Hydrogen in a hard sphere with an electric field

In atomic units and without spin, H = ½p² − 1/r + 0.03z in the continuum ball r < 6, with ψ = 0 at its wall. Enclose E, the lowest level with L_z = 1. Levels are counted within that sector.

Bounds are rounded outwards (lower ones and floors down, upper ones up). Gaps come from the printed numbers.

Split off U = 0.03z, which is at least −0.18 in the ball. The rest separates, and local energies bound its first levels:
level | orbital | at least | with U = −0.18
1 | 2p | −0.0556 | −0.2356
2 | 3d | 0.1803 | 0.0003
3 | 4f | 0.4215 | 0.2415

Try f = r(6 − r)Y(1, 1), where Y(ℓ, m) are normalized spherical harmonics with Condon–Shortley signs.
  zY(1, 1) = r[(√5/5)Y(2, 1)], and ⟨r⟩ = 15/4.
With ⟨½p²⟩ = 7/24 and ⟨1/r⟩ = 7/24, E ≤ 7/24 − 7/24 ≤ 0.0000, and the variance is 0.04591. Temple's bound E ≥ ⟨H⟩ − variance/(ρ − ⟨H⟩) needs a floor ρ under level 2 but above ⟨H⟩, and 0.0003 is one.

To raise it, replace U by sU − 0.18(1 − s), so that every level rises with s. A floor ρ for one level then stays valid at larger s. There, each negative root of (H − ρ)v = μ(H − ρ)²v in a basis gives a floor ρ + 1/μ for one of the levels below (Lehmann). With 105 polynomials, and each s chosen beforehand from their Ritz values:
s | floor used | new floors, from level 1 | seconds, given the matrices
1 | 0.2415 for level 3 | −0.0636, 0.1734 | 0.005
With ρ = 0.1734 as the floor for level 2, the single function f gives E ≥ 0.00000 − 0.04591/0.1734 ≥ −0.27. Four orthogonal functions, each normalized, do better:
function | row of H | row of H² | coefficient
r(6 − r)Y(1, 1) | 0, 0.1721, 0.0520, 0 | 0.04591, 0.16861, 0.01732, 0.02194 | 15
r(6 − r)(r − 15/4)Y(1, 1) | 0.1721, 0.5333, 0.0241, 0.0445 | 0.16861, 0.78404, 0.04025, 0.08982 | −3
r²(6 − r)Y(2, 1) | 0.0520, 0.0241, 0.2500, 0.2412 | 0.01732, 0.04025, 0.19040, 0.60166 | −5
r²(6 − r)(r − 21/5)Y(2, 1) | 0, 0.0445, 0.2412, 1.0331 | 0.02194, 0.08982, 0.60166, 2.47108 | 1
That mixture has ⟨H⟩ ≈ −13.1622/260 ≈ −0.0506, ⟨H²⟩ ≈ 2.15447/260 ≈ 0.00829 and variance 0.00573, so −0.077 ≤ E ≤ −0.050.

Lehmann's lower bound is Temple's for the best mixture. Here it and Ritz's upper bound use polynomials in r, x, y and z that vanish at the wall, and Δ ≈ 0.237 is the distance to level 2.
degree | functions | Lehmann from 0.0003 | Lehmann from 0.1734 | Ritz | gap/Δ | seconds, given the matrices
2 | 1 | −154 | −0.27 | 0.01 | 1.2 | 0.003
3 | 3 | −0.17 | −0.079 | −0.056 | 0.097 | 0.004
4 | 6 | −0.075 | −0.0658 | −0.0632 | 0.011 | 0.004
5 | 10 | −0.06403 | −0.063659 | −0.063568 | 3.8e-4 | 0.003
6 | 15 | −0.063587 | −0.0635774 | −0.0635747 | 1.1e-5 | 0.004
8 | 28 | −0.063574879 | −0.0635748684 | −0.0635748645 | 1.6e-8 | 0.004

The best function has ⟨z⟩ ≈ −0.534 (f has 0), and its largest weights are 0.9667 on Y(1, 1), 0.0328 on Y(2, 1), 4.2e-4 on Y(3, 1) and 2.7e-6 on Y(4, 1) (uncertified).

Scaling the applied field:
factor | steps in s | level 2's floor before | after | lower | upper
0.1 | 0 | 0.1623 | 0.1623 | −0.055636 | −0.055635
0.3 | 1 | 0.1263 | 0.1797 | −0.056279 | −0.056278
0.7 | 1 | 0.0543 | 0.1769 | −0.059489 | −0.059488
1 | 1 | 0.0003 | 0.1734 | −0.063575 | −0.063574
1.3 | 1 | −0.0537 | 0.1689 | −0.069090 | −0.069089